Cutting planes from counting electrons and coupling spins: 6 electrons in 6 orbitals of FeNO⁺ with its Fe–N bond stretched to 2.75 Å

FeNO⁺, with its Fe–N bond stretched from 1.66 to 2.75 Å. Bond lengths in Å: N–O 1.17. We keep 6 electrons in 6 localized ROHF/def2-SVP orbitals of the triplet, and freeze the other 34. Filled in the mean field: 1 = sp(N), 2 = π(N–O). Half filled: 3 = π*(N–O), 4 = d(Fe). Empty: 5 = s(Fe), 6 = π*′(N–O).

H = Σ h_pq E_pq + ½ Σ (pq|rs)(E_pq E_rs − δ_qr E_ps), where E_pq = a_p†a_q + b_p†b_q, and a and b annihilate up and down electrons. Our bounds are for this finite model, defined by these rounded integrals, with h_pq = h_qp, (pq|rs) = (qp|rs) = (rs|pq) and all others zero. All energies are in millihartree.
h11 = −3330, h22 = −2906, h33 = −2835, h44 = −1565, h55 = −1407, h66 = −2764, h14 = 11, h15 = 144, h26 = −262, h45 = −10
(11|11) = 751, (11|22) = 435, (11|33) = 568, (11|44) = 217, (11|55) = 210, (11|66) = 556, (22|22) = 604, (22|33) = 509, (22|44) = 152, (22|55) = 151, (22|66) = 576, (33|33) = 592, (33|44) = 175, (33|55) = 173, (33|66) = 555, (44|44) = 866, (44|55) = 353, (44|66) = 170, (55|55) = 271, (55|66) = 168, (66|66) = 621
(12|12) = 31, (13|13) = 86, (15|15) = 10, (16|16) = 77, (23|23) = 15, (26|26) = 182, (35|35) = 2, (36|36) = 24, (45|45) = 8, (56|56) = 1
(11|14) = −5, (11|15) = −61, (11|26) = 156, (11|45) = 3, (22|14) = −3, (22|15) = −29, (22|26) = −67, (22|45) = 1, (33|14) = −4, (33|15) = −43, (33|26) = 42, (33|45) = 2, (44|14) = 5, (44|15) = 12, (44|26) = 25, (44|45) = 8, (55|14) = 2, (55|15) = 5, (55|26) = 25, (55|45) = 2, (66|14) = −4, (66|15) = −43, (66|26) = 25, (66|45) = 2
(12|16) = 48, (12|25) = −2, (12|46) = −1, (12|56) = −5, (13|34) = −1, (13|35) = −8, (14|15) = 1, (14|26) = −1, (15|26) = −17, (16|24) = −1, (16|25) = −4, (16|46) = −1, (16|56) = −8, (23|36) = 6, (25|56) = 1, (26|45) = 1

How far can a lower bound on the energy E of the lowest triplet be raised by linear inequalities that can be derived by hand, with no new matrix conditions? The variational 2-RDM (two-electron reduced density matrix) lower bound, or bootstrap, is a semidefinite program. Its unknowns are the one- and two-body moments (expectation values), and it minimizes ⟨H⟩ under conditions that the true state meets. The moments that it finds, the minimizer, need not be those of any state. They can be taken real, and averaged over spin rotations and the changes of orbitals' signs that leave H unchanged. For an open shell, averaging over rotations makes the program smaller but the bound weaker. We start with the sum rules ⟨N⟩ = 6, ⟨E_pq N⟩ = 6⟨E_pq⟩ and ⟨S²⟩ = 2, and with ⟨O†O⟩ ≥ 0 for every O that removes two electrons (the P condition), adds two (Q) or moves one (G). At each step we try several further conditions, and keep the cheapest that gains at least half as much as the best.

For orbital 1, say, n1 = E11, m1 = 2 − n1, q1 = n1 − 1, S1 is its spin, and z1, s1 and d1 project on zero, single and double occupation. A configuration lists the number of electrons in each orbital. The upper bound comes from a truncated configuration-interaction (CI) trial state, here CI in the configurations 221100, 201102, 211101, 021102, 111111 and 121110, at −10917.869. Its main configurations, with their weights rounded down, are 221100 94.8%, 201102 4.4%, 211101 0.30%, 021102 0.27%, 111111 0.06%, 121110 0.02%. We build several such states with the help of full CI, which is affordable here, and pick one with a small error. Full CI also guides the search, by showing how much is left to gain. Numbers are computed in floating point unless they are called proved. Proved bounds are rounded outwards. Unproved energies and gains can be off by 1 in their last digit, as we round them so that they add up. Working uses the printed numbers, an expectation value given without working uses the unrounded moments, and a 0 may be a small number rounded.

Step 1. P, Q and G give −10921.154, which leaves a gap of 3.285. We show a few of the moments, rounded, in units of 10⁻⁴. We mostly pick ones that differ a lot from the trial state's, or that a test below depends on.
moment | meaning | trial state | minimizer
d5 | s(Fe) doubly occupied | 0 | 7
d6 | π*′(N–O) doubly occupied | 473 | 501
q4n5 | excess electrons in d(Fe) times electrons in s(Fe) | 0 | −42
S2·S3 | spin correlation of π(N–O) and π*(N–O) | −19 | 209
S3·S6 | spin correlation of π*(N–O) and π*′(N–O) | 8 | 255
S4·S6 | spin correlation of d(Fe) and π*′(N–O) | 6 | −310
E62² | a pair from π(N–O) to π*′(N–O) | −4113 | −4221
Against the trial state, the minimizer changes the terms of H that move no electrons by +3.34. Among the others, it saves most on moving a pair from π(N–O) to π*′(N–O) (−1.97), then an electron from sp(N) to s(Fe) (−1.57), then a pair from sp(N) to π*′(N–O) (−0.98).

To find the numbered tests, we scan thousands of simple inequalities at the minimizer, and pick a few that it breaks, favouring short ones with a large estimated gain.

(1) The spin of π*(N–O) can couple to π*′(N–O) only while that holds one electron, and S3·S6 is −¾ in a singlet and ¼ in a triplet. So S3·S6 ≤ ¼ s6.
⟨¼ s6 − S3·S6⟩ = ¼(81) − 255 ≈ −235, which is impossible. The trial state gives 1.7.

(2) An odd number of electrons in π(N–O), π*(N–O) and π*′(N–O) leaves a net spin. With Y = m2 − q3 − n6 and T = S2 − S3 + S6, Y + 2Tz is odd, so its square is at least 1, and averaging over rotations gives 3Y² + 4T² ≥ 3.
⟨Y²⟩ = ⟨1 + m2 + n6 + 2 z2 − s3 + 2 d6 − 2 m2q3 − 2 m2n6 + 2 q3n6⟩ = 10000 + 1003 + 1082 + 2(476) − 9967 + 2(501) − 2(−3) − 2(1962) + 2(−35) = 84
⟨T²⟩ = ⟨¾ s2 + ¾ s3 + ¾ s6 − 2 S2·S3 + 2 S2·S6 − 2 S3·S6⟩ = ¾(51) + ¾(9967) + ¾(81) − 2(209) + 2(−17) − 2(255) ≈ 6612
⟨3Y² + 4T² − 3⟩ = 3(84) + 4(6612) − 30000 = −3300, which is impossible. The trial state gives 528.

(3) X = q4 + n5, the electrons in d(Fe) and s(Fe) less 1, takes integer values, so X² ≥ X.
⟨X⟩ = ⟨q4 + n5⟩ = −22 + 83 = 61
⟨X²⟩ = ⟨1 + n5 − s4 + 2 d5 + 2 q4n5⟩ = 10000 + 83 − 9978 + 2(7) + 2(−42) = 35
⟨½X(X − 1)⟩ = ½(35) − ½(61) = −13, which is impossible. The trial state gives 0.

A condition's cost is its number of Lagrange multipliers: one for an equation or inequality, and r(r + 1)/2 for each spin block with r rows, which makes 2034 for P, Q and G. Its gain is the rise in the bound when we add it and solve again.
condition | cost | gain
(1) alone | 1 | 0.985
(2) alone | 1 | 0.894
(3) alone | 1 | 0.182
(3) for every choice of orbitals | 15 | 0.220
(1) for every choice of orbitals | 30 | 1.247
(2) for every choice of orbitals | 60 | 1.076
We keep (1) alone, and the gap falls to 2.300.

Step 2.
moment | meaning | trial state | minimizer
q3 | excess electrons in π*(N–O) | 0 | −52
S2·S3 | spin correlation of π(N–O) and π*(N–O) | −19 | 177
S2·S4 | spin correlation of π(N–O) and d(Fe) | −3 | 59
S4·S6 | spin correlation of d(Fe) and π*′(N–O) | 6 | −204
E51 | an electron from sp(N) to s(Fe) | 136 | 363

(4) Let F be the part of H on π(N–O), π*(N–O) and π*′(N–O), with the mean field of electrons outside (2 in orbital 1, 1 in orbital 4), which makes h22 = −1915, h33 = −1610, h66 = −1559, h23 = 0, h26 = 27 and h36 = 0.
Diagonalizing it for each number of electrons and spin that can occur there, and rounding down to eighths, shows that F is at least: (0, 0) 0, (1, ½) −1917.125, (2, 0) −3278.375, (2, 1) −3080, (3, ½) −3873.75, (3, 3/2) −3665, (4, 0) −3888.375, (4, 1) −3892.75, (5, ½) −3359.625, (6, 0) −2233.
With X = n2 + n3 + n6 − 3 and T = S2 + S3 + S6, it follows that F ≥ L = −3927.5 − 377 X + 271 X² + 70 T². This is a subsystem constraint.
As plain numbers, the minimizer has ⟨F⟩ = −3872.4, ⟨X⟩ = 0.005, ⟨X²⟩ = 0.0082 and ⟨T²⟩ = 0.7937, so ⟨F − L⟩ = −3872.4 + 3927.5 + 377(0.005) − 271(0.0082) − 70(0.7937) ≈ −0.8, which is impossible. The trial state gives 2.4. Mixing in 0.8/3.2 ≈ 25% of the trial state would repair it, so alone it can close at most that much of the gap.

(5) While π(N–O) holds one electron, the other orbitals have spin ½ or 3/2, to make 1 in all. Then S2·S = ½(S² + S2² − (S − S2)²) is 1 or −½. So S2·S ≤ s2.
⟨S2·S⟩ = ⟨¾ s2 + S1·S2 + S2·S3 + S2·S4 + S2·S5 + S2·S6⟩ = ¾(45) + (−5) + 177 + 59 + 1 + (−18) ≈ 248
⟨s2 − S2·S⟩ = 45 − 248 = −203, which is impossible. The trial state gives 48. So alone it can close at most 203/251 ≈ 81% of the gap.

(6) W = S2·S5 − 3 S2·S3 vanishes unless π(N–O) has an unpaired electron. If only orbital 5 has one too, W ≥ −¾, and if only 3 has, W ≥ −¾. If both have, W is −½ in the quartet and ½ ± ½√13 in the doublets. So, rounding down, W ≥ −(11/8) s2.
⟨(11/8) s2 + S2·S5 − 3 S2·S3⟩ = (11/8)(45) + 1 − 3(177) ≈ −468, which is impossible. The trial state gives 111. So alone it can close at most 468/579 ≈ 81% of the gap.

condition | cost | gain
(4) alone | 1 | 0.049
(5) alone | 1 | 0.004
(6) alone | 1 | 0.232
(2) alone | 1 | 0.214
(5) for every choice of orbitals | 6 | 0.128
(2) for every choice of orbitals | 60 | 0.215
(6) for every choice of orbitals | 120 | 0.277
We keep (6) alone, and the gap falls to 2.068.

Step 3.
moment | meaning | trial state | minimizer
q3 | excess electrons in π*(N–O) | 0 | −62
z1 | sp(N) empty | 28 | 45
q4n5 | excess electrons in d(Fe) times electrons in s(Fe) | 0 | −41
S2·S4 | spin correlation of π(N–O) and d(Fe) | −3 | 66
E51 | an electron from sp(N) to s(Fe) | 136 | 367

(7) The spin of sp(N) can't pair fully with π(N–O) and s(Fe) at once. They have spin j ≤ 1, and its product with a spin ½ is at least −(j + 1)/2. So S1·(S2 + S5) ≥ −s1.
⟨s1 + S1·S2 + S1·S5⟩ = 20 + (−8) + (−20) = −8, which is impossible. The trial state gives 3.1. So alone it can close at most 8/11.1 ≈ 72% of the gap.

(8) An orbital that is empty or doubly occupied acts as a spin ½ (Anderson's pseudospin), which adding a pair flips. W = ¼[(n3 − 1)(n5 − 1) + (E35² + E53²)] is a product of the pseudospins of π*(N–O) and s(Fe). It is ¼ or −¾ if neither is singly occupied, and otherwise 0. So W ≤ ¼(1 − s3).
⟨¼(1 − s3) − W⟩ = ⟨¼ + ¼ q3 − ¼ s3 − ¼ q3n5 − ½ E53²⟩ = 2500 + ¼(−62) − ¼(9937) − ¼(22) − ½(1) = −5.75, which is impossible. The trial state gives 0.

(9) An odd number of electrons in π*(N–O) and s(Fe) leaves a net spin. With Y = q3 + 2 q4 + n5 and T = S3 + S5, Y + 2Tz is odd, so 3Y² + 4T² ≥ 3.
⟨Y²⟩ = ⟨5 + n5 − s3 − 4 s4 + 2 d5 + 4 q3q4 + 2 q3n5 + 4 q4n5⟩ = 50000 + 78 − 9937 − 4(9978) + 2(8) + 4(−21) + 2(22) + 4(−41) = 41
⟨T²⟩ = ⟨¾ s3 + ¾ s5 + 2 S3·S5⟩ = ¾(9937) + ¾(62) + 2(−40) ≈ 7419
⟨3Y² + 4T² − 3⟩ = 3(41) + 4(7419) − 30000 = −201, which is impossible. The trial state gives 34. So alone it can close at most 201/235 ≈ 86% of the gap.

A triangle inequality says that the probabilities of an occupation pattern on three spin orbitals and of its opposite have a nonnegative sum.
condition | cost | gain
(7) alone | 1 | 0.027
(8) alone | 1 | 0.017
(9) alone | 1 | 0.033
(2) alone | 1 | 0.000
(8) for every choice of orbitals | 30 | 0.020
(7) for every choice of orbitals | 60 | 0.027
(9) for every choice of orbitals | 60 | 0.033
(2) for every choice of orbitals | 60 | 0.000
all triangle inequalities | 440 | 0.048
The last addition has cut the gain of (2) from 0.214 to 0.000. We keep (9) alone, and the gap falls to 2.035.

Step 4. The unit is now 10⁻⁵.
moment | meaning | trial state | minimizer
z1 | sp(N) empty | 275 | 445
q4n5 | excess electrons in d(Fe) times electrons in s(Fe) | 0 | −461
S2·S3 | spin correlation of π(N–O) and π*(N–O) | −193 | 198
S2·S4 | spin correlation of π(N–O) and d(Fe) | −25 | 699
E51 | an electron from sp(N) to s(Fe) | 1362 | 3551
Against the trial state, the minimizer changes the terms of H that move no electrons by +3.09. Among the others, it saves most on moving an electron from sp(N) to s(Fe) (−1.37), then an electron from π(N–O) to π*′(N–O) (−1.19), then two electrons from sp(N) and π(N–O) to s(Fe) and π*′(N–O) (−1.16).

(10) W = S1·S5 − 2 S1·S6 vanishes unless sp(N) has an unpaired electron. If only orbital 5 has one too, W ≥ −¾, and if only 6 has, W ≥ −½. If both have, W is −¼ in the quartet and ¼ ± ½√7 in the doublets. So, rounding down, W ≥ −(9/8) s1.
⟨(9/8) s1 + S1·S5 − 2 S1·S6⟩ = (9/8)(213) + (−241) − 2(66) ≈ −133, which is impossible. The trial state gives 41. So alone it can close at most 133/174 ≈ 76% of the gap.

(11) The spin of π*(N–O) can couple to π(N–O) only while that holds one electron. So S2·S3 ≤ ¼ s2.
⟨¼ s2 − S2·S3⟩ = ¼(424) − 198 = −92, which is impossible. The trial state gives 287. So alone it can close at most 92/379 ≈ 24% of the gap.

(12) X = 2 q4 + n5 takes integer values, so X² ≥ X.
⟨X⟩ = ⟨2 q4 + n5⟩ = 2(−245) + 880 = 390
⟨X²⟩ = ⟨4 + n5 − 4 s4 + 2 d5 + 4 q4n5⟩ = 400000 + 880 − 4(99755) + 2(77) + 4(−461) = 170
⟨½X(X − 1)⟩ = ½(170) − ½(390) = −110, which is impossible. The trial state gives 0.

condition | cost | gain
(10) alone | 1 | 0.045
(11) alone | 1 | 0.019
(12) alone | 1 | 0.014
(10), (11) and (12) | 3 | 0.067
(11) for every choice of orbitals | 30 | 0.034
(12) for every choice of orbitals | 30 | 0.014
(7) for every choice of orbitals | 60 | 0.038
(10) for every choice of orbitals | 120 | 0.055
all triangle inequalities | 440 | 0.038
We keep (10) alone, and the gap falls to 1.990.

Step 5. The unit is now 10⁻⁴.
moment | meaning | trial state | minimizer
m1n5 | holes in sp(N) times electrons in s(Fe) | 10 | 116
q4n5 | excess electrons in d(Fe) times electrons in s(Fe) | 0 | −45
S2·S4 | spin correlation of π(N–O) and d(Fe) | −3 | 121
S4·S6 | spin correlation of d(Fe) and π*′(N–O) | 6 | −125
E51 | an electron from sp(N) to s(Fe) | 136 | 358

(13) X = q4 + n5 − q3 takes integer values, so X² ≥ X.
⟨X⟩ = ⟨q4 + n5 − q3⟩ = −25 + 82 − (−26) = 83
⟨X²⟩ = ⟨2 + n5 − s3 − s4 + 2 d5 − 2 q3q4 − 2 q3n5 + 2 q4n5⟩ = 20000 + 82 − 9974 − 9975 + 2(8) − 2(−6) − 2(4) + 2(−45) = 63
⟨½X(X − 1)⟩ = ½(63) − ½(83) = −10, which is impossible. The trial state gives 0.

(14) An odd number of electrons in sp(N) and π(N–O) leaves a net spin. With Y = m1 + m2 − 2 q4 − 2 n5 − 1 and T = S1 + S2, Y + 2Tz is odd, so 3Y² + 4T² ≥ 3.
⟨Y²⟩ = ⟨5 − m1 − m2 + 4 q4 + 8 n5 + 2 z1 + 2 z2 − 4 s4 + 8 d5 + 2 m1m2 − 4 m1q4 − 4 m1n5 − 4 m2q4 − 4 m2n5 + 8 q4n5⟩ = 50000 − 110 − 951 + 4(−25) + 8(82) + 2(42) + 2(455) − 4(9975) + 8(8) + 2(51) − 4(−47) − 4(116) − 4(21) − 4(52) + 8(−45) = 9827
⟨T²⟩ = ⟨¾ s1 + ¾ s2 + 2 S1·S2⟩ = ¾(26) + ¾(41) + 2(−9) ≈ 32
⟨3Y² + 4T² − 3⟩ = 3(9827) + 4(32) − 30000 = −391, which is impossible. The trial state gives 52.

condition | cost | gain
(13) alone | 1 | 0.026
(14) alone | 1 | 0.020
(13) for every choice of orbitals | 60 | 0.026
(7) for every choice of orbitals | 60 | 0.001
all triangle inequalities | 440 | 0.012
We keep (13) alone, and the gap falls to 1.964.

Erdahl's T1 condition is ⟨O†O + OO†⟩ ≥ 0 for any sum O of products of three annihilators. The three-body terms cancel. T2 is like T1, but for products of a creator followed by two annihilators. T2′ extends T2 by letting each of its two squares add its own single annihilators, on any of the same orbitals, to O.
These five additions cost 5, and close 40% of the gap. Leaving out each addition in turn would lose 0.961, 0.252, 0.042, 0.048 and 0.026. For comparison, P, Q and G would leave 1.422 with all of T1 at a cost of 2695, or 0.172 with all of T2′ at a cost of 30201. On top of all of T2′, our inequalities would add next to nothing.

For the member of the multiplet with Sz = S, which S₊ annihilates, instead of the average over rotations, P, Q and G alone would cost 5772 and leave an energy gap of 0.604.

For the conditions that we kept, the Lagrange multipliers write H as a constant plus terms with nonnegative expectation values (a sum-of-squares certificate, too long to print). Rounding them and the trial state, checking in exact arithmetic and rounding the result outwards proves −10919.834 ≤ E ≤ −10917.869.
Evaluating the certificate in the trial state shows where the remaining gap is, rounded so as to add up: 0.196 in P, 0.594 in Q, 1.042 in G, 0.008 in (1), 0.088 in (6), 0.014 in (9) and 0.022 in (10). The other condition has under 0.001. Full CI gives −10918.013, so 0.144 of the gap is the trial state's own error.